Casimir bounds for Cu₁₂Cr₄ as a polyhedron of 20 triangles and 4 quadrilaterals

Sites 1, 3, 4, 5, 7, 8, 9, 11…15 are Cu²⁺ (s = 1/2); sites 2, 6, 10, 16 are Cr³⁺ (s = 3/2). H = Σ J Sᵢ·Sⱼ over 38 bonds (model values, cm⁻¹):
J = 30 on the path 11–12–…–15, 1–4, 1–8, 3–4, 3–12, 3–15, 4–5, 4–7, 5–12, 7–8, 7–11, 8–9, 8–15, 9–14, 11–14
J = 20 on 1–2, 2–3, 2–4, 2–8, 2–15, 3–16, 4–6, 5–6, 6–7, 6–11, 6–12, 7–10, 8–10, 9–10, 10–11, 10–14, 12–16, 13–16, 14–16, 15–16
Bound E₀, the lowest of its 1,048,576 energies, by splitting H into solvable pieces.

Bounds are rounded outwards (lower ones down, upper ones up). Gaps, the slack and its shares come from the printed numbers.

If H is a sum of pieces, E₀ is at least the sum of their lowest eigenvalues. S(A) sums the spins on the sites A, so S(A)² = Σ s(s+1) + 2Σ Sᵢ·Sⱼ. Two such spins of sizes a and b, coupled to c (written a ⊗ b → c), have S(A)·S(B) = [c(c+1) − a(a+1) − b(b+1)]/2. Images are under the 8 symmetries generated by (3 15)(4 8)(5 9)(6 10)(12 14) and (1 5)(2 6)(3 7)(8 12)(9 13)(10 16)(11 15).

Minimizing each bond, E₀ ≥ −20×20×(1/2)×(3/2 + 1) − 18×30×(1/2)×(1/2 + 1) = −905. That would need S₄·S(1,2,3,5,6,7) = −4×0.75 − 2×1.25 = −5.5, below its minimum −3.

A star is a site with some of its neighbours. A linear program shares the couplings among stars:
  15 S₄·S(1,2,3,5,6,7) ≥ −15×(1/2)×(5 + 1) = −45 [4 images]
  5 S₂·S(1,3,4,8,15) ≥ −5×(3/2)×(5/2 + 1) = −26.25; likewise S₆·S(4,5,7,11,12), S₁₀·S(7,8,9,11,14) and S₁₆·S(3,12,13,14,15)
  15 S₃·S(2,4,12,15,16) ≥ −15×(1/2)×(9/2 + 1) = −41.25; likewise S₇·S(4,6,8,10,11), S₁₁·S(6,7,10,12,14) and S₁₅·S(2,3,8,14,16)
  15 S₁·S(2,4,8) ≥ −15×(1/2)×(5/2 + 1) = −26.25; likewise S₅·S(4,6,12), S₉·S(8,10,14) and S₁₃·S(12,14,16)
Pairs in several pieces get their full J: 15 + 5 = 20 on 1–2, 2–3, 2–4; 2×15 = 30 on 1–4, 3–4, 3–15 (and pairs equivalent by symmetry). So E₀ ≥ −4×45 − 4×26.25 − 4×41.25 − 4×26.25 = −555. No weights do better: ⟨Sᵢ·Sⱼ⟩ = −1.25 on 1–2; −0.25 on 1–4, 3–4, 3–15; −1 on 2–3, 2–4 (and images) obeys all such inequalities at this energy. But it makes S(1,2,4)² = 5.25 + 2×(−1.25 − 0.25 − 1) = 0.25, below its minimum 0.75.

Adding triangles:
  15 S₄·S(1,2,3,5,6,7) ≥ −15×(1/2)×(5 + 1) = −45 [4 images]
  15 S₃·S(2,4,12,15,16) ≥ −15×(1/2)×(9/2 + 1) = −41.25; likewise S₇·S(4,6,8,10,11), S₁₁·S(6,7,10,12,14) and S₁₅·S(2,3,8,14,16)
  10 S₁·S(2,4,8) ≥ −10×(1/2)×(5/2 + 1) = −17.5; likewise S₅·S(4,6,12), S₉·S(8,10,14) and S₁₃·S(12,14,16)
  2.5 S(1,2,4)² ≥ 2.5×(1/2)×(3/2) = 1.875 [8 images]
  5 S₃·S(2,16) ≥ −5×(1/2)×(3 + 1) = −10; likewise S₇·S(6,10), S₁₁·S(6,10) and S₁₅·S(2,16)
Pairs in several pieces get their full J: 10 + 2×5 = 20 on 1–2; 15 + 10 + 5 = 30 on 1–4; 15 + 5 = 20 on 2–3, 2–4; 2×15 = 30 on 3–4, 3–15 (and pairs equivalent by symmetry). Subtract the squares' s(s+1) terms, 40×0.75 + 20×3.75 = 105. So E₀ ≥ −4×45 − 4×41.25 − 4×17.5 + 8×1.875 − 4×10 − 105 = −545. Bicliques such as S(4,8)·S(1,2,7) gain nothing.

Any state's mean energy bounds E₀ from above. A collinear state with 3, 4, 6, 8, 10, 13, 15 down frustrates 13 bonds and gives −15×15 − 10×7.5 + 8×7.5 + 5×15 = −165. In a coupled state Sᵢ acts as gᵢS(A) (projection theorem), with g = 1 at first. Joining A to B adds the energy K times the product S(A)·S(B), where K = Σ J gᵢgⱼ over the bonds between them:
  Align S(3,15) to 1: g = 1/2, inner bonds 30×0.25 = 7.5.
  Align S(4,12) to 1: g = 1/2.
  Align S(7,11) to 1: g = 1/2, inner bonds 30×0.25 = 7.5.
  Align S(8,14) to 1: g = 1/2.
  S(8,14) with S₉, 1 ⊗ 1/2 → 1/2: product (0.75 − 2 − 0.75)/2 = −1, K = 2×30×(1/2) = 30, energy −30; g scales by (2 − 1)/0.75 = 4/3 and −1/3.
  S₁₃ with S₁₆, 1/2 ⊗ 3/2 → 1: product (2 − 0.75 − 3.75)/2 = −1.25, K = 20, energy −25; g scales by (0.75 − 1.25)/2 = −1/4 and 5/4.
  S(8,9,14) with S₁₀, 1/2 ⊗ 3/2 → 1: product (2 − 0.75 − 3.75)/2 = −1.25, K = 2×20×(2/3) + 20×(−1/3) = 20, energy −25; g scales by (0.75 − 1.25)/2 = −1/4 and 5/4.
  S(4,12) with S₅, 1 ⊗ 1/2 → 1/2: product (0.75 − 2 − 0.75)/2 = −1, K = 2×30×(1/2) = 30, energy −30; g scales by (2 − 1)/0.75 = 4/3 and −1/3.
  S₁ with S₂, 1/2 ⊗ 3/2 → 1: product (2 − 0.75 − 3.75)/2 = −1.25, K = 20, energy −25; g scales by (0.75 − 1.25)/2 = −1/4 and 5/4.
  S(4,5,12) with S₆, 1/2 ⊗ 3/2 → 1: product (2 − 0.75 − 3.75)/2 = −1.25, K = 2×20×(2/3) + 20×(−1/3) = 20, energy −25; g scales by (0.75 − 1.25)/2 = −1/4 and 5/4.
  S(1,2) with S(13,16), 1 ⊗ 1 → 2: product (6 − 2 − 2)/2 = 1, K = 0, energy 0; g scales by 1/2 and 1/2.
  S(4,5,6,12) with S(8,9,10,14), 1 ⊗ 1 → 2: product (6 − 2 − 2)/2 = 1, K = 0, energy 0; g scales by 1/2 and 1/2.
  S(1,2,13,16) with S(3,15), 2 ⊗ 1 → 1: product (2 − 6 − 2)/2 = −3, K = 4×20×(1/2)×(5/8) = 25, energy −75; g scales by (6 − 3)/2 = 3/2 and −1/2.
  S(4,5,6,8,9,10,12,14) with S(7,11), 2 ⊗ 1 → 1: product (2 − 6 − 2)/2 = −3, K = 4×30×(−1/12)×(1/2) + 4×20×(1/2)×(5/8) = 20, energy −60; g scales by (6 − 3)/2 = 3/2 and −1/2.
  S(1,2,3,13,15,16) with S(4…12,14), 1 ⊗ 1 → 2: product (6 − 2 − 2)/2 = 1, K = 4×30×(−3/16)×(−1/8) + 4×20×(−1/8)×(15/16) + 4×30×(−1/4)×(−1/8) = −2.8125, energy −2.8125.
So E₀ ≤ 2×7.5 − 2×30 − 4×25 − 75 − 60 − 2.8125 = −282.8125, with S = 2.

method | certified E₀ | relative gap to −306.29
38 bonds | ≥ −905.00 | 195%
+ 452 stars | ≥ −555.00 | 81%
+ 20 triangles | ≥ −545.00 | 78%
+ 34 bicliques | ≥ −545.00 | 78%
+ mixtures of S(A)², S(B)², S(A)·S(B) on pairs, ≤ 6 connected sites, stars or bicliques (0.3 s) | ≥ −367.79 | 20%
SDP, ⟨O†O⟩ ≥ 0 for O linear in the spins (23 moments, <0.1 s) | ≥ −503.12 | 64%
SDP, O quadratic (834 moments, 1 s) | ≥ −327.95 | 7.1%
collinear | ≤ −165.00 | 46%
coupled | ≤ −282.81 | 7.7%
matrix-product state (80 multiplets kept, S = 2, 5 s) | ≤ −306.29 | 0

Uncertified ⟨Sᵢ·Sⱼ⟩, averaged over images, in the matrix-product state (coupled state in brackets): −0.73 (−0.42) on 1–2, −0.18 (−0.24) on 1–4, −0.84 (−0.94) on 2–3, −0.43 (−0.48) on 2–4, −0.06 (0.08) on 3–4, 0.21 (0.25) on 3–15. The last split's slack, −306.29 + 545 = 238.71, divides among its pieces by how far their means in that state (from unrounded correlations) exceed their minima:
piece | mean | minimum | share with images
15 S₄·S(1,2,3,5,6,7) | −20 | −45 | 42%
15 S₃·S(2,4,12,15,16) | −24 | −41.25 | 29%
2.5 S(1,2,4)² | 6.5 | 1.875 | 15%
10 S₁·S(2,4,8) | −10.9 | −17.5 | 11%
5 S₃·S(2,16) | −8.4 | −10 | 3%